Bound states of a waveguide junction with four leads

· ← A · B · · · ·
· · C D E · · F →
· G H I J K L M ·
N O · ↓ · · · P →
Q · · · · · · · ·

A to Q are unit squares. Each arrow continues its row or column to infinity. With hard walls, bound the eigenvalues λₙ of −∇² below the continuum.

Bounds are rounded outwards (lower ones down, upper ones up). Gaps and binding energies come from the printed numbers.

The leads are 1 wide, so the continuum's edge is π² = 9.869604. Hersch's method gives each shared border its own number p, and adds p∫ψ² over that border to the energy on one side and −p∫ψ² on the other, which changes nothing in total. Each piece then separates into intervals with these Robin coefficients at their ends (∞ at walls), and λ₁ is at least the lowest piece's level. The table gives each interval's two coefficients and its ground state, with rounded constants and coordinates measured within the piece, and adds up the exact levels, each rounded down.

piece | x ends: ground state | y ends: ground state | level ≥
A | (2.66, ∞): sin(2.41(1−x)) | (−1.8, ∞): sinh(1.68(1−y)) | 5.78 − 2.82 = 2.96
B | (∞, ∞): sin(πx) | (−2.6, ∞): sinh(2.57(1−y)) | 9.86 − 6.61 = 3.25
C | (∞, −0.1): sin(1.50x) | (−0.4, 1.8): sin(0.677(1−y) + 0.36) | 2.26 + 0.45 = 2.71
D | (0.1, 0.2): cos(0.539x − 0.18) | (0, ∞): cos(πy/2) | 0.29 + 2.46 = 2.75
E | (−0.2, ∞): sin(1.43(1−x)) | (−0.3, 2.6): sin(0.916(1−y) + 0.34) | 2.05 + 0.83 = 2.88
F | (∞, 2.66): sin(2.41x) | (−1.8, ∞): sinh(1.68(1−y)) | 5.78 − 2.82 = 2.96
G | (∞, −1.6): sinh(1.43x) | (1.6, ∞): sin(2.20(1−y)) | −2.04 + 4.83 = 2.79
H | (1.6, −0.8): sinh(0.617x + 0.41) | (∞, 0.4): sin(1.79y) | −0.39 + 3.20 = 2.81
I | (0.8, 0.8): cos(1.19x − 0.59) | (2.66, 0): cos(1.16(1−y)) | 1.40 + 1.34 = 2.74
J | (−0.8, 2.6): sinh(0.419(1−x) + 0.16) | (∞, 0.3): sin(1.74y) | −0.18 + 3.03 = 2.85
K | (−2.6, 2.6): exp(−2.6x) | (∞, ∞): sin(πy) | −6.76 + 9.86 = 3.10
L | (−2.6, 1): cosh(2.61(1−x) + 0.40) | (∞, ∞): sin(πy) | −6.83 + 9.86 = 3.03
M | (−1, ∞): (1−x) | (1.8, 1.8): cos(1.65y − 0.83) | 2.73
N | (∞, −1.8): sinh(1.68x) | (2.6, ∞): sin(2.40(1−y)) | −2.82 + 5.74 = 2.92
O | (1.8, ∞): sin(2.25(1−x)) | (∞, −1.6): sinh(1.43y) | 5.04 − 2.04 = 3.00
P | (∞, 2.66): sin(2.41x) | (∞, −1.8): sinh(1.68y) | 5.78 − 2.82 = 2.96
Q | (∞, ∞): sin(πx) | (∞, −2.6): sinh(2.57y) | 9.86 − 6.61 = 3.25

The leads at A, F, I and P, with p = −2.66, have π² − 2.66² ≥ 2.79. So λ₁ ≥ 2.71.

Cutting off a lead 1.5 widths down with a Robin wall of coefficient κ leaves a tail that costs at least its threshold minus κ². So λₙ is at least the smaller of that and the cut region's n-th level, which finite elements bound by Lehmann–Goerisch. The same functions, with tails that decay at the rate κ, give upper bounds. Binding is the edge minus the upper bound.

n | κ | lower | upper | binding/edge | gap/binding
1 | 2.613 | 3.03573 | 3.03575 | 69.2% | 0.00029%
2 | 2.01 | 5.82490 | 5.82499 | 41.0% | 0.0022%
3 | 1.564 | 7.42149 | 7.42219 | 24.8% | 0.029%
4 | 1.318 | 8.13006 | 8.13035 | 17.6% | 0.017%
5 | 1.262 | 8.27536 | 8.27567 | 16.1% | 0.019%
6 | 0.6457 | 9.45215 | 9.45251 | 4.23% | 0.086%
7 | 0.4964 | 9.62299 | 9.62309 | 2.50% | 0.041%
8 | 0.4331 | 9.68177 | 9.68187 | 1.90% | 0.053%

Neumann cuts at the arrows' tails leave level 9 at or above 10.48, so exactly eight levels lie below the edge. The maps give the trial probabilities in percent (uncertified), with the sign of ψ, or ± where both signs matter.

n = 1, with 1% in the leads:
 ·  · <1  · <1  ·  ·  ·
 ·  · 10 25 10  ·  · <1
 · <1 11 32 11 <1 <1 <1
<1 <1  ·  ·  ·  ·  · <1
<1  ·  ·  ·  ·  ·  ·  ·

n = 2, with under 1% in the leads:
  ·   ·  +2   ·  −1   ·   ·   ·
  ·   · +20  ±8 −19   ·   ·  <1
  ·  +2 +20  ±7 −20  −1  <1  <1
 <1  <1   ·   ·   ·   ·   ·  <1
 <1   ·   ·   ·   ·   ·   ·   ·

n = 3, with 5% in the leads:
  ·   ·  <1   ·  <1   ·   ·   ·
  ·   ·  <1  <1  <1   ·   · +15
  ·  <1  <1  <1  <1  +1 +12 +52
 <1  <1   ·   ·   ·   ·   · +15
 <1   ·   ·   ·   ·   ·   ·   ·

n = 4, with 4% in the leads (rounding makes the sum 99%):
  ·   ·  −6   ·  <1   ·   ·   ·
  ·   · −10  −6  −1   ·   ·  <1
  · +18  +6  +6  +2  <1  <1  <1
+14 +24   ·   ·   ·   ·   ·  <1
 +2   ·   ·   ·   ·   ·   ·   ·

n = 5, with 10% in the leads:
  ·   ·  −6   ·  −2   ·   ·   ·
  ·   ·  −8  −5 −12   ·   ·  <1
  ·  −7  ±3 +24  ±2  <1  <1  <1
 −8 −12   ·   ·   ·   ·   ·  <1
 −1   ·   ·   ·   ·   ·   ·   ·

n = 6, with 30% in the leads (rounding makes the sum 98%):
  ·   · +28   ·  −2   ·   ·   ·
  ·   ·  ±6  −6  −6   ·   ·  <1
  ·  <1  −2  ±5  +9  +3  <1  <1
 +1  <1   ·   ·   ·   ·   ·  <1
 <1   ·   ·   ·   ·   ·   ·   ·

n = 7, with 53% in the leads:
  ·   ·  <1   ·  <1   ·   ·   ·
  ·   ·  <1  <1  <1   ·   · +21
  ·  <1  <1  <1  <1  <1  <1  ±5
 <1  <1   ·   ·   ·   ·   · −21
 <1   ·   ·   ·   ·   ·   ·   ·

n = 8, with 3% in the leads:
  ·   ·  <1   ·  <1   ·   ·   ·
  ·   ·  ±2  +9  ±2   ·   ·  <1
  ·  −8 −17  +4 −14 −10  −2  <1
+18  +5   ·   ·   ·   ·   ·  <1
 +6   ·   ·   ·   ·   ·   ·   ·